Two-electron density-matrix bounds for singlet TeO at 2.7 Å, (12e, 8o)

The bond is stretched from 1.85 to 2.7 Å. H is the Coulomb Hamiltonian of 12 electrons in the 8 natural orbitals of a ¹A₁ CASSCF/def2-SVP (core potential on Te) solution, with 10 inner orbitals (5 a₁, 1 a₂, 2 b₁, 2 b₂) kept full. This finite model is defined by its integrals in double precision, and its lower bounds say nothing about the continuum.

Orbitals (C2v labels; main atomic weights):
1 (a₁): mainly s (σ); O 2s 69%, Te 5s 30%
2 (a₁): mainly s (σ); Te 5s 67%, O 2s 31%
3 (b₂): π; O 2p 51%, Te 5p 49%
4 (b₂): π*; Te 5p 51%, O 2p 49%
5 (a₁): σ; O 2p 58%, Te 5p 42%
6 (b₁): π; O 2p 52%, Te 5p 48%
7 (b₁): π*; Te 5p 52%, O 2p 48%
8 (a₁): σ*; Te 5p 56%, O 2p 42%

The determinant Φ with occupations |22222200⟩ lies at −341.4401 hartree. E is H's lowest singlet eigenvalue, in millihartree (mEh) from there, and −E will be called the correlation energy. How closely does each positivity condition bound E, and what does it forbid?

Energy bounds are rounded outwards (lower ones down, upper ones up). The gaps and percentages that follow come from the printed numbers, and are rounded down where marked ≥.

⟨H⟩ is linear in the one- and two-electron density matrices (the moments), so its minimum under conditions that every state obeys is a lower bound, here certified in interval arithmetic. The minimizing moments are called the optimum. With annihilators a, occupations n = a†a and their total N, ⟨B†B⟩ ≥ 0 for any linear combination B of monomials aa (D), a†a† (Q) or a†a (G). For aaa (T1) or a†aa (T2), the three-electron terms cancel in ⟨B†B + BB†⟩ ≥ 0. The moments are spin-invariant, and obey the sum rules ⟨X(N − 12)⟩ = ⟨XS_z⟩ = 0 for X = 1 or a†a. So the 12 electrons form 21 singlet and 45 triplet pairs, and the 4 holes 3 and 3. The 352 distinct moments fill blocks of these sizes.
operators | A₁ | A₂ | B₁ | B₂
D, Q, spin 0 | 16 | 4 | 8 | 8
D, Q, spin 1 | 8 | 4 | 8 | 8
G, spin 0 | 24 | 8 | 16 | 16
G, spin 1 | 24 | 8 | 16 | 16
T1, spin 1/2 | 52 | 32 | 42 | 42
T1, spin 3/2 | 12 | 16 | 14 | 14
T2, spin 1/2 | 160 | 96 | 128 | 128
T2, spin 3/2 | 64 | 48 | 56 | 56

H couples Φ by V = 208 mEh to a function with occupations |22222020⟩ that lies Δ = 83 above it, so those two alone reach about Δ/2 − √(V² + Δ²/4) = −171. Full CI (104 ¹A₁ functions) gives a state Ψ with the leading weights |22222200⟩ 0.466, |22222020⟩ 0.248, |22221111⟩ 0.111, |22220202⟩ 0.083, |22220022⟩ 0.070, |22202220⟩ 0.011 and occupations 2.000, 1.999, 1.986, 1.970, 1.575, 1.252, 0.790, 0.428. With such a weight, Φ may lie well above the Hartree–Fock determinant, which would make relative gaps look smaller. Another singlet lies only about 1.5 mEh higher, so an optimum may resemble a mixture of states more than Ψ. Ψ proves E ≤ −280.30 and is numerically exact, so a lower bound's gap to that is its own slack. Among cheaper upper bounds, CISD (31 functions) gives −236 and CISDT (67 functions) gives −238.

In the ladder, Pauli caps each spin orbital at one electron. An eigenvalue is the least value of a condition's mean square over B with coefficients of norm 1, and the last column has those below −10⁻⁵ of the next two conditions, at each optimum.
conditions | E ≥ | gap | gap over −E | seconds | eigenvalues
D | −15165 | 14884.7 | 5310% | 0.07 | Q −5.0, G −30
D+Pauli | −11031 | 10750.7 | 3835% | 0.08 | Q −1.0, G −9.5
DQ | −875 | 594.7 | 212% | 0.1 | G −0.86, T1 −0.48
DG | −447.4 | 167.1 | 60% | 0.1 | Q −0.31, T1 −0.15
DQG | −290.54 | 10.24 | 3.7% | 0.2 | T1 −0.040, T2 −0.067
DQG+T1 | −289.38 | 9.08 | 3.2% | 0.4 | T2 −0.051
DQG+T2 | −282.95 | 2.65 | 0.95% | 2.2 | –
DQG+T1+T2 | −282.95 | 2.65 | 0.95% | 2.6 | –

D alone lets orbital 1 [mainly s (σ)] hold 5.74 electrons, and Pauli closes 28% of the D gap.

The D+Pauli optimum violates Q, for example on orbitals 2 [mainly s (σ)] and 6 [π]. For B = a†₂↑a†₆↑, B†B = (1−n₂↑)(1−n₆↑) = 1 − n₂↑ − n₆↑ + n₂↑n₆↑ has the rounded mean 0.000 in Ψ, but −0.963 in that optimum. In all, Q closes 94% of the D+Pauli gap. Imposing this inequality alone gives E ≥ −10975, or 0.6% of the gain from Q. All of Q on these 2 orbitals gives E ≥ −10955, or 0.7% of that gain.

The DQ optimum violates G, for example on orbitals 7 [π*] and 8 [σ*]. Take B₁ = a†₇↑a₈↑ and B₂ = a†₈↓a₇↓.
rounded mean of | Ψ | DQ
B₁†B₁ = (1−n₇↑)n₈↑ = n₈↑ − n₇↑n₈↑ | 0.135 | 0.212
B₂†B₂ = n₇↓(1−n₈↓) = n₇↓ − n₇↓n₈↓ | 0.316 | 0.035
B₁†B₂ = a†₈↑a₇↑a†₈↓a₇↓ = a†₈↑a†₈↓a₇↓a₇↑ | 0.010 | −0.284
In the last column the cross term's size exceeds the Cauchy–Schwarz limit √(0.212×0.035) = 0.086. For B = B₁ + B₂, ⟨B†B⟩ = 0.212 + 0.035 − 2×0.284 = −0.321, against 0.471 in Ψ. In all, G closes 98% of the DQ gap. Imposing this 2×2 block alone gains next to nothing. All of G on these 2 orbitals gains next to nothing.

The DG optimum violates Q, for example on orbitals 6 [π] and 7 [π*]. Take B₁ = a†₇↑a†₇↓ and B₂ = a†₆↑a†₆↓.
rounded mean of | Ψ | DG
B₁†B₁ = (1−n₇↑)(1−n₇↓) = 1 − n₇↑ − n₇↓ + n₇↑n₇↓ | 0.550 | 0.275
B₂†B₂ = (1−n₆↑)(1−n₆↓) = 1 − n₆↑ − n₆↓ + n₆↑n₆↓ | 0.318 | 0.185
B₁†B₂ = a₇↓a₇↑a†₆↑a†₆↓ = a†₆↑a†₆↓a₇↓a₇↑ | −0.416 | −0.364
In the last column the cross term's size exceeds the Cauchy–Schwarz limit √(0.275×0.185) = 0.226. For B = B₁ + B₂, ⟨B†B⟩ = 0.275 + 0.185 − 2×0.364 = −0.268, against 0.036 in Ψ. In all, Q closes 94% of the DG gap. Imposing this 2×2 block alone gives E ≥ −445.9, or 1.0% of the gain from Q. All of Q on these 2 orbitals gives E ≥ −432.1, or 9.8% of that gain.

The DQG optimum violates T1, for example on orbitals 5 [σ], 6 [π] and 8 [σ*]. Take B₁ = a₈↑a₆↓a₅↑ and B₂ = a₈↓a₆↑a₅↑ (braces are anticommutators).
rounded mean of | Ψ | DQG
{B₁†, B₁} = n₅↑n₆↓n₈↑ + (1−n₅↑)(1−n₆↓)(1−n₈↑) = 1 − n₅↑ − n₆↓ − n₈↑ + n₅↑n₆↓ + n₅↑n₈↑ + n₆↓n₈↑ | 0.073 | 0.015
{B₂†, B₂} = n₅↑n₆↑n₈↓ + (1−n₅↑)(1−n₆↑)(1−n₈↓) | 0.009 | −0.004
{B₁†, B₂} = [n₅↑ + (1−n₅↑)]a†₆↓a†₈↑a₈↓a₆↑ = a†₆↓a†₈↑a₈↓a₆↑ | −0.024 | 0.030
The last column's −0.004 for B₂ is already impossible, and the cross term makes it worse. For B = B₁ − B₂, ⟨B†B + BB†⟩ = 0.015 − 0.004 − 2×0.030 = −0.049, against 0.130 in Ψ. In all, T1 closes 11% of the DQG gap. Imposing this 2×2 block alone gives E ≥ −290.40, or 12% of the gain from T1. All of T1 on these 3 orbitals gives E ≥ −290.32, or 19% of that gain.

The DQG optimum violates T2, for example on orbitals 5 [σ], 7 [π*] and 8 [σ*]. For B = a†₇↓a₈↑a₅↓, {B†, B} = n₅↓(1−n₇↓)n₈↑ + (1−n₅↓)n₇↓(1−n₈↑) = n₇↓ − n₅↓n₇↓ + n₅↓n₈↑ − n₇↓n₈↑ has the mean 0.010 in Ψ, but −0.023 in that optimum. In all, T2 closes 74% of the DQG gap. Imposing this inequality alone gives E ≥ −290.27, or 3.6% of the gain from T2. All of T2 on these 3 orbitals gives E ≥ −289.92, or 8.2% of that gain.

T2 closes 71% of the DQG+T1 gap. Its eigenvalue −0.051 at that optimum belongs to B = 0.63 a†₅↓a₈↓a₅↑ − 0.34 n₅↑a₈↑ − 0.29 a†₃↓a₅↑a₄↓ + 0.29 n₅↓a₈↑ + 0.27 a†₆↓a₇↓a₅↑ + …

The optima's moments, here and above, are uncertified. In this selection, n with no arrow counts both spins, and S is an orbital's spin.
rounded mean of | Ψ | DQG+T1+T2 | DQG+T1 | DQG | DQ
n₁ | 2.000 | 2.000 | 1.999 | 2.000 | 1.999
n₂ | 1.999 | 1.999 | 1.998 | 1.999 | 1.996
n₃ | 1.986 | 1.886 | 1.799 | 1.789 | 1.629
n₄ | 1.970 | 1.767 | 1.597 | 1.589 | 1.608
n₅ | 1.575 | 1.581 | 1.640 | 1.630 | 1.434
n₆ | 1.252 | 1.421 | 1.505 | 1.516 | 1.102
n₇ | 0.790 | 0.908 | 1.003 | 1.058 | 0.939
n₈ | 0.428 | 0.439 | 0.458 | 0.420 | 1.293
a†₇↑a†₇↓a₆↓a₆↑ | −0.416 | −0.316 | −0.215 | −0.204 | −0.473
a†₈↑a†₈↓a₅↓a₅↑ | −0.335 | −0.324 | −0.329 | −0.348 | −0.158
a†₇↑a†₇↓a₄↓a₄↑ | −0.084 | −0.140 | −0.126 | −0.090 | 0.010
S₇·S₈ | −0.071 | −0.070 | −0.088 | −0.075 | 0.197
S₅·S₇ | −0.036 | −0.014 | 0.014 | 0.024 | −0.154

So −282.95 ≤ E ≤ −280.30. CISD provably holds at least 236/290.54 ≥ 81.2% of the correlation energy by DQG, and 236/282.95 ≥ 83.4% by DQG+T1+T2.